Klein–Gordon levels of a kaon bound to a uniformly charged Ba nucleus, from both sides

In the continuum in three dimensions (ħ = c = 1, unit mass), (E − V)²ψ = (1 − ∇²)ψ with V = −0.409(3 − r²/225)/30 for r < 15 and −0.409/r beyond. This models a fixed nucleus with Z = 56, with rounded parameters and no other forces, and mc² is taken as 493.7 MeV. Bound the lowest positive E for ℓ = 0, ℓ = 1 and ℓ = 2. Errors are relative to the binding energy 1 − E.

Bounds are rounded outwards (lower ones down, upper ones up). Errors come from the printed numbers.

In each sector, and for any φ(r), completing a square gives 1 − ∇² ≥ M = 1 + φ′ + (2ℓ + 2)φ/r − φ². A solution needs (E − V)² ≥ M somewhere, and V ≤ 0, so E ≥ inf L with L = V + √M. From above, a trial energy E < 1 is at or above the level once ⟨(E − V)²⟩ ≥ 1 + ⟨p²⟩ in some state, so any reduced radial function u gives E ≤ ⟨V⟩ + √(1 + ⟨p²⟩ − ⟨V²⟩ + ⟨V⟩²). From a simple start, and with coefficients from convex optimization, each step adds the term that does best and can be rounded and proved in interval arithmetic, with near ties going to the shorter formula. A few of the others, picked by rank, are compared with it, using unrounded and uncertified optima. The tables give L at a few radii, the lower bound's error, and the time to round and prove it. Errors are measured from the middle of a validated node count's interval.

Take ℓ = 0. As V ≥ −0.409/r, N = ½ + √(0.25 − 0.167281) ≈ 0.787609 gives E ≥ N/√(N² + 0.167281) ≥ 0.8874 (351%).
1. With φ = 0.1, M = 0.2/r + 0.99 and L ≥ 0.97, tightest at r ≈ 9.4.
2. Adding r/√(400 + r²) removes 81% of the error. That gain would be 96% as large with r e^(−0.2r) and 33% with e^(−0.02r). The constant drops out. With φ = 0.22r/√(400 + r²), M = 1 + 0.66/√(400 + r²) − 0.0484r²/(400 + r²) − 0.22r²/(400 + r²)^(3/2) and L ≥ 0.97405, tightest at r ≈ 9.9.
A node count gives 0.97502210 < E < 0.97502211.
step | L(2) | L(6.3) | L(11) | L(17) | L(30) | error | time
1 | 1.0034 | 0.9723 | 0.9705 | 0.9768 | 0.9847 | 20% | 20 ms
2 | 0.97534 | 0.97450 | 0.97412 | 0.97660 | 0.97661 | 3.9% | 40 ms
u = r e^(−0.12r) has ⟨p²⟩ = 9/625 = 0.0144, ⟨V⟩ ≈ −0.03098 and ⟨V²⟩ ≈ 0.00102, so the root is about 1.00714 and E ≤ 0.9762 (4.7%). u = r e^(−0.281√(r² + 625)) has ⟨p²⟩ ≈ 0.01433462, ⟨V⟩ ≈ −0.03209297 and ⟨V²⟩ ≈ 0.00107041, so the root is about 1.00712172 and E ≤ 0.9750288 (0.027%). The Schrödinger level, near 0.9750678 with its rest mass, is too high by about 0.18%.

Take ℓ = 1. As V ≥ −0.409/r, N = ½ + √(2.25 − 0.167281) ≈ 1.94316 gives E ≥ N/√(N² + 0.167281) ≥ 0.9785 (36%).
1. With φ = 0.15, M = 0.6/r + 0.9775 and L ≥ 0.981, tightest at r ≈ 13.
2. Adding r e^(−0.2r) removes 80% of the error. That gain would be 85% as large with e^(−0.1r). With φ = 0.1726 − 0.05r e^(−0.2r), M = 0.6904/r + 0.97020924 − 0.25e^(−0.2r) + 0.02726r e^(−0.2r) − 0.0025r²e^(−0.4r) and L ≥ 0.98358, tightest at r ≈ 12 and 35.
3. Adding r e^(−0.1r) removes 60% of the error. That gain would be 97% as large with r/(400 + r²). With φ = 0.15 − 0.0637r e^(−0.2r) + 0.0097r e^(−0.1r), M = 0.6/r + 0.9775 + 0.0485e^(−0.1r) − 0.00388r e^(−0.1r) − 0.3185e^(−0.2r) + 0.03185r e^(−0.2r) − 0.00009409r²e^(−0.2r) + 0.00123578r²e^(−0.3r) − 0.00405769r²e^(−0.4r) and L ≥ 0.98396, tightest at r ≈ 13 and 25.
A node count gives 0.9842177 < E < 0.9842178.
step | L(6) | L(11) | L(17) | L(24) | L(40) | error | time
1 | 0.9993 | 0.9823 | 0.9823 | 0.9842 | 0.9860 | 20% | 20 ms
2 | 0.98650 | 0.98367 | 0.98447 | 0.98406 | 0.98363 | 4.0% | 60 ms
3 | 0.98405 | 0.98414 | 0.98441 | 0.98398 | 0.98518 | 1.6% | 0.1 s
u = r² e^(−0.13r) has ⟨p²⟩ = 0.0169, ⟨V⟩ ≈ −0.023728 and ⟨V²⟩ ≈ 0.000631, so the root is about 1.008381 and E ≤ 0.98466 (2.8%). u = r² e^(−0.215√(r² + 400)) has ⟨p²⟩ ≈ 0.0188848, ⟨V⟩ ≈ −0.0251347 and ⟨V²⟩ ≈ 0.0006827, so the root is about 1.0093730 and E ≤ 0.984239 (0.13%).

Take ℓ = 2. As V ≥ −0.409/r, N = ½ + √(6.25 − 0.167281) ≈ 2.96632 gives E ≥ N/√(N² + 0.167281) ≥ 0.99062 (3.8%).
1. With φ = 0.137, M = 0.822/r + 0.981231 and L ≥ 0.99057, tightest at r ≈ 15 and ∞.
2. Adding e^(−0.2r) removes 36% of the error. That gain would be 42% as large with r/(400 + r²). With φ = 0.1359 − 0.13e^(−0.2r), M = 0.8154/r + 0.98153119 − 0.78e^(−0.2r)/r + 0.061334e^(−0.2r) − 0.0169e^(−0.4r) and L ≥ 0.99071, tightest at r ≈ 15 and ∞.
3. Adding r/√(1 + r²) removes 43% of the error. That gain would be 69% as large with e^(−r). With φ = 7 − 0.53e^(−0.2r) − 6.8698r/√(1 + r²), M = 42/r − 48 − 3.18e^(−0.2r)/r + 7.526e^(−0.2r) − 48.0886/√(1 + r²) + 96.1772r/√(1 + r²) − 0.2809e^(−0.4r) − 7.281988r e^(−0.2r)/√(1 + r²) − 47.19415204r²/(1 + r²) + 6.8698r²/(1 + r²)^(3/2) and L ≥ 0.99082, tightest at r ≈ 14 and 30.
A node count gives 0.99096405 < E < 0.99096406.
step | L(10) | L(17) | L(26) | L(37) | L(60) | error | time
1 | 0.99639 | 0.99063 | 0.99067 | 0.99067 | 0.99065 | 4.4% | 20 ms
2 | 0.99497 | 0.99083 | 0.99078 | 0.99074 | 0.99074 | 2.8% | 90 ms
3 | 0.99207 | 0.99111 | 0.99086 | 0.99088 | 0.99112 | 1.6% | 0.2 s
u = r³ e^(−0.13r) has ⟨p²⟩ = 0.0169, ⟨V⟩ ≈ −0.0173694 and ⟨V²⟩ ≈ 0.0003460, so the root is about 1.0083926 and E ≤ 0.991024 (0.66%). u = r³ e^(−0.139√(r² + 100)) has ⟨p²⟩ ≈ 0.01628607, ⟨V⟩ ≈ −0.01712342 and ⟨V²⟩ ≈ 0.00033220, so the root is about 1.00809081 and E ≤ 0.9909674 (0.037%).

Without the node counts, the best bounds above put the steps from one of these levels to the next between 4.40 and 5.04 MeV, and between 3.24 and 3.46 MeV.